Is there a gap in a qutrit chain with the moves 01 ↔ 10, 02 ↔ 20 and 12 ↔ 21?

Each site of an infinite chain has the states |0⟩, |1⟩, |2⟩, and H = Σhᵢ, where hᵢ acts on 2 consecutive sites as P₁ + P₂ + P₃ + P₄, with orthogonal projectors on
P₁: |01⟩ + 2|10⟩
P₂: 2|02⟩ − |20⟩
P₃: |12⟩ − |21⟩
P₄: the span of |11⟩, |22⟩
Bound Δ, the infimum of the positive spectrum over all finite defects and domain walls between zero-energy states.

All bounds are rounded outwards (lower ones down, upper ones up). The percentage width comes from the printed bounds.

The moves conserve the counts N(1) and N(2). Up to period 3, the repeating pattern on which no term acts is 0.

Upper bounds. H maps a finite defect in such patterns only to other shapes and positions of it, and any positive level among these is at least Δ (z is the Bloch phase per step, tried at ±1). A search of hundreds of defects for low levels gave this example:
- …000 1 000… only hops, in steps of 1. On it 5H = 5 + 2z + 2z⁻¹. At z = −1 this is 1/5.

On 3 sites, h₁+h₂ splits the strings on which it acts into connected classes:
001 010 100 (and 1 more with this spectrum): [[1,2,0], [2,5,2], [0,2,4]]/5, eigenvalues 0, 3/5, 7/5
011 101 110 (and 1 more with this spectrum): [[6,2,0], [2,5,2], [0,2,9]]/5, eigenvalues 3/5, 7/5, 2
012 021 102 120 201 210: [[7,−5,4,0,0,0], [−5,13,0,0,−4,0], [4,0,16,−4,0,0], [0,0,−4,7,0,−5], [0,−4,0,0,4,4], [0,0,0,−5,4,13]]/10, characteristic polynomial x(x − 2)(50x² − 100x + 33)², eigenvalues 0, (10 − √34)/10 (×2), (10 + √34)/10 (×2), 2
111 (and 1 more with this spectrum): 2
112 121 211 (and 1 more with this spectrum): [[3,−1,0], [−1,2,−1], [0,−1,3]]/2, eigenvalues 1/2, 3/2, 2

A short certificate, checked exactly, is M = 0.5{h₁,h₂} + 0.5{h₂,h₃} + {h₁,h₃} + ΣᵢΣ_P aᵢ(P) Pᵢ ≥ 0, where h = ΣP:
projector | a₁, a₂, a₃ | 1 − Σa
P₁ | 0.092, 0.583, 0.272 | 0.053
P₂ | 0.27, 0.583, 0.094 | 0.053
P₃ | 0.31, 0.33, 0.307 | 0.053
P₄ | 0.31, 0.325, 0.312 | 0.053
The anticommutators have total weight 1 at each distance up to 2, as in H², and farther terms commute and have products ≥ 0. So the translates of M add up to at most H² − 0.053H, and Δ ≥ 0.053.

Lower bounds. Let εₘ be the least nonzero level of m consecutive terms with open ends. Terms more than 1 apart commute, so their products are ≥ 0, and ‖h‖ ≤ 1. Squaring the block and adding its translates, as Knabe did, then gives Δ ≥ (mεₘ − 1)/(m − 1). Gosset and Mozgunov's weights j(m + 1 − j) on the terms give (28/27)(ε₆ − 3/28) at m = 6. More flexibly, a semidefinite program makes Σᵢⱼhᵢhⱼ/(m − |i − j|) − γΣhᵢ/m + Y⊗1 − 1⊗Y ≥ 0 on the block, where Y acts on the excited states of m − 1 terms, within each class of strings that they connect. Over all translates Y cancels and only distant products are missing, so H² ≥ γH and Δ ≥ γ.
m | largest matrix | εₘ ≥ | in the class of | Knabe | Gosset–Mozgunov | unknowns in Y | γ | seconds
2 | 6 | 0.4169 | 012 | none | none | 5 | fails (≈ −0.14) | 0.02
3 | 12 | 0.2638 | 0012 | none | none | 47 | 0.107 | 0.08
4 | 30 | 0.2117 | 00012 | none | 0.0139 | 339 | 0.156 | 0.2
5 | 90 | 0.1916 | 000012 | none | 0.0533 | 2417 | 0.183 | 4
6 | 210 | 0.1833 | 0000012 | 0.0199 | 0.0789 | – | not run | 0.2

What mattered at m = 4. Each version of that inequality is limited by a worst block state (uncertified), whose products at distance 0, 1, … add up to about the best γ, in units of its energy. With Y = 0 it has 15, 35, 35, 15% of its energy on successive terms, whereas Y forces equal shares.
version | % of its energy in the leading parts of h | products by distance | γ
Y = 0 | P₃: 36, P₁: 32, P₂: 32 | 1.000, −1.057, 0.012, 0.001 | none
no products beyond distance 1 | P₃: 44, P₁: 28, P₂: 28 | 1.0000, −0.9915 | 0.00847
full | P₃: 35.2, P₁: 32.4, P₂: 32.4 | 1.000, −0.918, 0.053, 0.022 | 0.156

So 0.183 ≤ Δ ≤ 1/5, a width of 8.5% of the upper bound.